An image state outside a dielectric in a pressing field

The image charge is 0.5, and its plane lies β = 3 behind the wall, so v = 0.125/(z + 3). In atomic units H = −½ d²/dz² + V on the continuum z > 0, with a hard wall at 0 and V = −v + 0.0005z. Enclose E, the second level.

Bounds are rounded outwards (lower ones down, upper ones up), and coefficients so as to lower each tangent and raise the parabola. Gaps and percentages come from the printed numbers.

Near 0, v ≈ 1/24 − (1/72)z, and far out v ≈ 0.125/z − 0.375/z². Since V ≥ −0.125/z, the Coulomb level with one node, n = 2, gives E ≥ −0.125²/(2·2²) = −1/512. V is convex in 1/z, so it lies above its tangent at z = 17, 0.01606 − 0.2349/z. Hence E ≥ 0.01606 − 0.2349²/(2·2²) ≥ 0.00916. V is concave in z², so it lies below the parabola 0.00071 + 0.00001184z² that touches at z = 27. Its frequency is ω = √0.00002368, so E ≤ 0.00071 + 3.5ω ≤ 0.01775.

Some values, each from the unrounded v:
z | z·v | V | tangent | parabola
0.7 | 0.0236 | −0.0334 | −0.320 | 7.16e-4
2 | 0.0500 | −0.0240 | −0.101 | 7.57e-4
6 | 0.0833 | −0.0109 | −0.0231 | 0.00114
10 | 0.0962 | −0.00462 | −0.00743 | 0.00189
20 | 0.109 | 0.00457 | 0.00432 | 0.00545
40 | 0.116 | 0.0171 | 0.0102 | 0.0197
60 | 0.119 | 0.0280 | 0.0121 | 0.0433
100 | 0.121 | 0.0488 | 0.0137 | 0.119

Temple's E ≥ ⟨H⟩ − variance/(ρ − ⟨H⟩) needs a floor ρ under all but two levels. The tangent at z = 23, with n = 3, gives 0.02244 − 0.3624²/(2·3²) ≥ 0.01514. Counting nodes in a staircase below V gives ρ = 0.02272.

Lehmann's and Ritz's bounds from z (1 + αz)exp(−αz), with a geometric sequence of α chosen afresh in each row. The moments (uncertified) are Ritz's, and the variance is that of the mixture with the highest Temple bound. Gaps are relative to the last ⟨v⟩.
functions | first α | ratio | ⟨z⟩ | ⟨v⟩ | variance | lower | upper | gap/⟨v⟩ | seconds, given the α
2 | 0.12 | 1.3 | 27.8 | 0.00563 | 1.0e-5 | 0.0139 | 0.0153 | 0.23 | 0.02
3 | 0.15 | 1.2 | 25.7 | 0.00586 | 2.5e-6 | 0.01450 | 0.01482 | 0.053 | 0.02
4 | 0.1 | 1.3 | 24.9 | 0.00596 | 1.8e-6 | 0.01456 | 0.01472 | 0.027 | 0.03
6 | 0.1 | 1.2 | 24.5 | 0.00599 | 2.8e-7 | 0.0146590 | 0.0146673 | 0.0014 | 0.03
9 | 0.09 | 1.2 | 24.4 | 0.00600 | 1.6e-8 | 0.01466381 | 0.01466428 | 7.8e-5 | 0.05
13 | 0.08 | 1.2 | 24.4 | 0.00600 | 1.8e-10 | 0.014664145 | 0.014664163 | 3.0e-6 | 0.06
18 | 0.06 | 1.2 | 24.4 | 0.00600 | 1.0e-11 | 0.0146641587 | 0.0146641600 | 2.2e-7 | 0.08

So 0.0146641587 ≤ E ≤ 0.0146641600. Half of the variance comes from z < 26 with two functions, and from z < 38 with 18. Relative to ⟨v⟩, the earlier lower bounds fall short of the best upper one by 277% (Coulomb) and 92% (tangent).

Varying β:
β | tangent | parabola | lower | upper
1.05 | 0.00845 | 0.017444 | 0.0135078 | 0.0135080
2.1 | 0.00882 | 0.017609 | 0.0142188 | 0.0142189
3 | 0.00916 | 0.01775 | 0.0146641 | 0.0146642
4.2 | 0.0095 | 0.01791 | 0.0151278 | 0.0151280
8.4 | 0.01042 | 0.01838 | 0.0161797 | 0.0161798